The spin of five strongly repelling electrons on a seven-site cluster with 13 bonds

The seven sites have one orbital each, and the 13 bonds are 1–2–3–4–5–6, 1–3, 1–4, 1–5, 2–4, 2–5, 3–5, 4–6 and 5–7. The Hamiltonian is H = −t Σ hᵢⱼ + U Σ nᵢ↑nᵢ↓, where hᵢⱼ = Σσ (c†ᵢσ cⱼσ + h.c.) hops along a bond. Here t = −1, so energies are in units of |t|.

This finite Hubbard model holds five electrons, and E(S) is its lowest energy with total spin S. Which spin does the ground state have at large U, and from which U on can that be proved?

Each U that suffices for the proof is rounded up, as are bounds marked ≤, and any U up to which a trial state wins is rounded down. Ratios and percentages come from the printed numbers.

The one-electron levels are −1.9266, −1.2867, −1 (twice), 0.2782, 0.6818 and 4.2533. The fully polarized state fills the lowest five, for an energy of −4.9351 at any U. Let T be the hopping, P project on states with no doubly occupied site, and Q = 1 − P. At U = ∞ only PTP is left.

S | multiplets in P | in Q | lowest of T | lowest of PTP
1/2 | 105 | 385 | −7.4266 | −4.6055
3/2 | 84 | 140 | −7.1399 | −4.8897
5/2 | 21 | 0 | −4.9351 | −4.9351

The sextet wins at U = ∞, and since that state feels no repulsion, its energy E* ≈ −4.9351 is an upper bound at every U. For another spin, let γ be the height of PTP above E*, and κ the depth of T below E*, so that Q(H − E*)Q ≥ U − κ. With B = QTP, the Schur complement shows that this spin lies above E* once U > κ + ‖B(PTP − E*)⁻¹B†‖, and more crudely once U > κ + ‖B‖²/γ. For S = 3/2 the crude value is about 2.2048 + 19.40/0.0454. Keeping all of QHQ gives the exact U at which the spin passes E*. Each value is rounded up and verified (0.2 s in all), and covers every larger U.

S | κ | γ | ‖B‖² | U that suffices: crude | with the resolvent | with all of QHQ
1/2 | 2.4915 | 0.3296 | 23.36 | 73.4 | 20.7 | 15.6
3/2 | 2.2048 | 0.0454 | 19.40 | 430 | 110 | 106

So the ground state is a sextet for every U ≥ 106. The crude test asks for 4.1 times that, and the resolvent for 1.04 times. Trial states show where full polarization fails. Moving the top electron to the lowest orbital with its spin reversed gains 2.2048, and costs U times the double occupancy Σ⟨nᵢ↑⟩⟨nᵢ↓⟩ = 3×0.7315×0.0555 + 0.6680×0.0798 + 0.6133×0.4124 + 0.2917×0.2303 + 0.2325×0.1111 ≈ 0.521. A Gutzwiller factor g on the doubly occupied amplitudes trades one for the other.

g | ⟨T⟩ − E* ≤ | double occupancy ≤ | beats E* for U <
1 | −2.2048 | 0.52095 | 4.23
0.7 | −2.0332 | 0.34763 | 5.84
0.5 | −1.6305 | 0.21376 | 7.62
0.3 | −0.9009 | 0.08915 | 10.10
0.2 | −0.4130 | 0.04169 | 9.90
0.1 | 0.1362 | 0.01076 | never

The best state with one reversed spin beats E* up to U = 105. The threshold for full polarization therefore lies between 105 and 106. The table's best Gutzwiller state gets to 10% of the latter. Uncertified values of E(S) − E*, for the spins that depend on U, are:

U | S = 1/2 | S = 3/2
5 | −0.660 | −0.782
10 | −0.200 | −0.414
20 | 0.080 | −0.192
50 | 0.239 | −0.050
100 | 0.286 | −0.002
200 | 0.308 | 0.022
500 | 0.321 | 0.036

Other electron numbers N < 7 go the same way. Near ties at U = ∞ are left undecided.

N | E* | other S | κ | γ | ‖B‖² | U with the resolvent | with all of QHQ
2 | −3.2757 (S = 0) | 1 | −0.0624 | 0.0624 | 0.00 | 0 | 0
3 | −4.213 (S = 1/2 or 3/2, within 0.01) | – | – | – | – | – | –
4 | −5.2133 (S = 2) | 0 | 1.2133 | 0.7321 | 23.05 | 7.42 | 2.98
4 | the same | 1 | 0.9266 | 0.3730 | 19.71 | 8.16 | 3.81
6 | −4.253 (S = 2 or 3, within 0.01) | – | – | – | – | – | –